The magnetization curve of the spin-½ Heisenberg comb

Each cell n ∈ ℤ has spins aₙ and bₙ of length ½ (ħ = 1), and

H = H₀ − h Sᶻ_total, with H₀ = Σₙ [aₙ·aₙ₊₁ + 2 aₙ·bₙ].

Bound M, the ground state's Sᶻ per cell, for h ≥ 0.

Bounds on energies, M and h are rounded outwards (lower ones down, upper ones up). Widths come from the printed bounds.

Let e(h) be the ground-state energy per cell. At h = 1.2, the translates of

K = 0.5 a₁·a₂ + 0.5 a₂·a₃ + 0.34 a₁·b₁ + 1.32 a₂·b₂ + 0.34 a₃·b₃ − 0.27 aᶻ₁ − 0.66 aᶻ₂ − 0.27 aᶻ₃ − 0.28 bᶻ₁ − 0.64 bᶻ₂ − 0.28 bᶻ₃

add up to H. The lowest sectors of K begin at −0.982 for total Sᶻ = −1 (15 states), −1.5682 for 0 (20), −1.566 for 1 (15) and −1.510 for 2 (6). So e(1.2) ≥ −1.569.

Below, L ≤ e comes in the same way from clusters of up to nine spins, with the best added operator that cancels between translates. These are separate certificates, which are not printed, and L(1.2) = −1.55235 improves on the bound from K. A matrix-product state with ⟨H₀⟩ ≤ ε and magnetization m (both rounded safely) gives e ≤ U = ε − hm, rounded up. Reversing all spins shows that M ≥ 0 for h > 0. A ground state at h is a trial state at h′, so (h′ − h)M ≤ U(h) − L(h′), and the best h′ on each side gives the last column. A cluster certificate proves M = 1 for h > 3.415.

h | ε | m | U | L | proved M
0 | −1.55215 | 0 | −1.55215 | −1.55235 | within ±0.00017
0.3 | −1.55215 | 0 | −1.55215 | −1.55235 | 0 to 0.00023
0.6 | −1.55215 | 0 | −1.55215 | −1.55235 | 0 to 0.00034
0.9 | −1.55215 | 0 | −1.55215 | −1.55235 | 0 to 0.00067
1.2 | −1.55215 | 0 | −1.55215 | −1.55235 | 0 to 0.070
1.5 | −1.2829 | 0.188 | −1.5649 | −1.573 | 0.04 to 0.35
1.8 | −0.9683 | 0.3807 | −1.6535 | −1.669 | 0.26 to 0.50
2.1 | −0.7596 | 0.4884 | −1.7852 | −1.802 | 0.38 to 0.60
2.4 | −0.5861 | 0.5657 | −1.9437 | −1.965 | 0.47 to 0.67
2.7 | −0.399 | 0.639 | −2.1243 | −2.144 | 0.53 to 0.73
3 | −0.1609 | 0.7224 | −2.3281 | −2.342 | 0.61 to 0.82
3.3 | 0.2363 | 0.8478 | −2.5614 | −2.574 | 0.73 to 0.97
3.6 | 0.75 | 1 | −2.85 | −2.85 | 1

The trial energy −1.55215 exceeds L(1.2) by at most 0.0002, so M ≤ 0.0002/(1.2 − h) below 1.2. For 0 < h ≤ 0.9, this keeps M within 0 to 0.00067. The trial state at h = 0 has, averaged over n, ⟨aₙ·aₙ₊₁⟩ = −0.109 and ⟨aₙ·bₙ⟩ = −0.722.

At h = 0.6, the rows 0 and 1.2 give (−1.55235 + 1.55215)/0.6 ≤ M ≤ (−1.55215 + 1.55235)/0.6. That interval depends on the cluster (a run of sites in the order a₁, b₁, a₂, …) as follows.

best of up to three clusters of each length, by the sum of both L | L(0) | L(1.2) | M(0.6) | width, as a part of saturation | time
a₁b₁a₂ | −1.617 | −1.699 | 0 to 0.25 | 25% | 0.03 s
a₁…b₂ | −1.617 | −1.617 | 0 to 0.11 | 11% | 0.04 s
a₁…a₃ | −1.5591 | −1.5594 | 0 to 0.013 | 1.3% | 0.06 s
b₁…a₄ | −1.5551 | −1.5563 | 0 to 0.0070 | 0.70% | 0.08 s
a₁…a₄ | −1.5533 | −1.5533 | 0 to 0.0020 | 0.20% | 0.1 s
a₁…b₄ | −1.5533 | −1.5533 | 0 to 0.0020 | 0.20% | 0.5 s
first table (up to 9 spins) | −1.55235 | −1.55235 | 0 to 0.00034 | 0.034% | 4 s

The rounded table can't prove an exactly flat plateau, but it limits how wide one can be. A state of magnetization M has ⟨H₀⟩ ≥ L + hM for every row of the first table. To be a ground state it must lie at or below every trial energy, which is possible only between the fields listed here for chosen values of M.

M | ⟨H₀⟩ ≥ | lowest h | highest h
0 | −1.55235 | 0 | (−1.2829 + 1.55235)/0.188 ≤ 1.44
1/2 | −0.752 | (−0.752 + 0.9683)/(0.5 − 0.3807) ≥ 1.81 | (−0.5861 + 0.752)/(0.5657 − 0.5) ≤ 2.53